Quenched free energy of a disordered frustrated Ising chain

Ising spins ± sit on an infinite chain. A step adds a spin, with weight x if it equals the last one, times y if it differs from the one before that. Steps are independently of type A with x = 1 or B with x = 3, equally likely, and y = 4 throughout. Bound γ = lim ⟨ln Z⟩/N = −βf per step.

Bounds are rounded outwards (lower ones down, upper ones up), as are the least and greatest ratios below. Gaps come from the printed numbers.

The state is the last two spins, equal or not. From the old state (row) to the new (column), the transfer matrices are A = [1 4; 4 1] and B = [3 4; 12 1].

By Jensen, averaging Z itself bounds γ from above: (1/2)A + (1/2)B = [2 4; 8 1] has the characteristic polynomial λ² − 3λ − 30 and top eigenvalue (3 + √129)/2 ≈ 7.1789, so γ ≤ 1.9712. Multiplying each type's matrix by some c > 0 only adds ⟨ln c⟩ to γ, but can improve this annealed bound (Morita). Annealing shifts the types' frequencies to 0.364 and 0.636, and c = (7, 4) counters that. It gives [19 44; 76 11]/2, with eigenvalue (15 + 4√210)/2 ≈ 36.4828, and subtracting (1/2) ln 7 + (1/2) ln 4 leaves γ ≤ 1.9308. Such weights on runs of 2, 3 and 4 steps give 1.92980, 1.92955 and 1.929476. From below, ln Z is convex in the entries' logarithms, so each entry may be replaced by its geometric mean: [1.73205 4; 6.92820 1] has eigenvalue 6.6430, and γ ≥ 1.8935.

End the product of matrices with the column e = (1, 1), which doesn't change γ. A step M after the k steps W multiplies Z by a weighted mean of the ratios of WMe's components to We's, whatever came earlier. So the mean logarithms of the least and greatest ratio bound γ.
k = 0: Ae = (5, 5): 5; Be = (7, 13): 7 to 13. So (1/2) ln 5 + (1/2) ln 7 ≤ γ ≤ (1/2) ln 5 + (1/2) ln 13, or 1.777 ≤ γ ≤ 2.088.
k = 1: AAe = (25, 25): 5; ABe = (59, 41): 41/5 to 59/5; BAe = (35, 65): 5; BBe = (73, 97): 97/13 to 73/7. So (1/2) ln 5 + (1/4) ln(41/5) + (1/4) ln(97/13) ≤ γ ≤ (1/2) ln 5 + (1/4) ln(59/5) + (1/4) ln(73/7), or 1.833 ≤ γ ≤ 2.008.
k = 2: AAAe = (125, 125): 5; AABe = (223, 277): 223/25 to 277/25; ABAe = (295, 205): 5; ABBe = (461, 389): 461/59 to 389/41; BAAe = (175, 325): 5; BABe = (341, 749): 341/35 to 749/65; BBAe = (365, 485): 5; BBBe = (607, 973): 607/73 to 973/97. So 1.884 ≤ γ ≤ 1.981.
k = 3: AAAAe = (625, 625): 5; AAABe = (1331, 1169): 9.352 to 10.648; AABAe = (1115, 1385): 5; AABBe = (2017, 2233): 8.061 to 9.045; ABAAe = (1475, 1025): 5; ABABe = (3337, 2113): 10.307 to 11.312; ABBAe = (2305, 1945): 5; ABBBe = (4499, 3401): 8.742 to 9.760; BAAAe = (875, 1625): 5; BAABe = (1777, 2953): 9.086 to 10.155; BABAe = (1705, 3745): 5; BABBe = (2939, 5921): 7.905 to 8.619; BBAAe = (1825, 2425): 5; BBABe = (4019, 4841): 9.981 to 11.011; BBBAe = (3035, 4865): 5; BBBBe = (5713, 8257): 8.486 to 9.412. The unrounded ratios give 1.900 ≤ γ ≤ 1.954.

Gaps are relative to the plain annealed bound's excess over the last row's midpoint, 0.0418.
k | sequences | γ ≥ | γ ≤ | gap | time
3 | 16 | 1.900 | 1.954 | 129% | <0.01 s
4 | 32 | 1.915 | 1.946 | 74% | <0.01 s
5 | 64 | 1.920 | 1.937 | 41% | <0.01 s
6 | 128 | 1.9253 | 1.9342 | 21% | <0.01 s
7 | 256 | 1.9268 | 1.9317 | 12% | <0.01 s
8 | 512 | 1.9282 | 1.9309 | 6.5% | <0.01 s
10 | 2,048 | 1.92906 | 1.92989 | 2.0% | 0.01 s
12 | 8,192 | 1.92932 | 1.92958 | 0.62% | 0.04 s
14 | 32,768 | 1.929408 | 1.929484 | 0.18% | 0.2 s
16 | 131,072 | 1.929432 | 1.929456 | 0.057% | 0.7 s
18 | 524,288 | 1.9294400 | 1.9294470 | 0.017% | 2 s

The periodic chain AB = [51 8; 24 17] grows at 2.0121 per step, above γ. Long pure stretches, with eigenvalues 5 and 9, give 1.9033, below γ.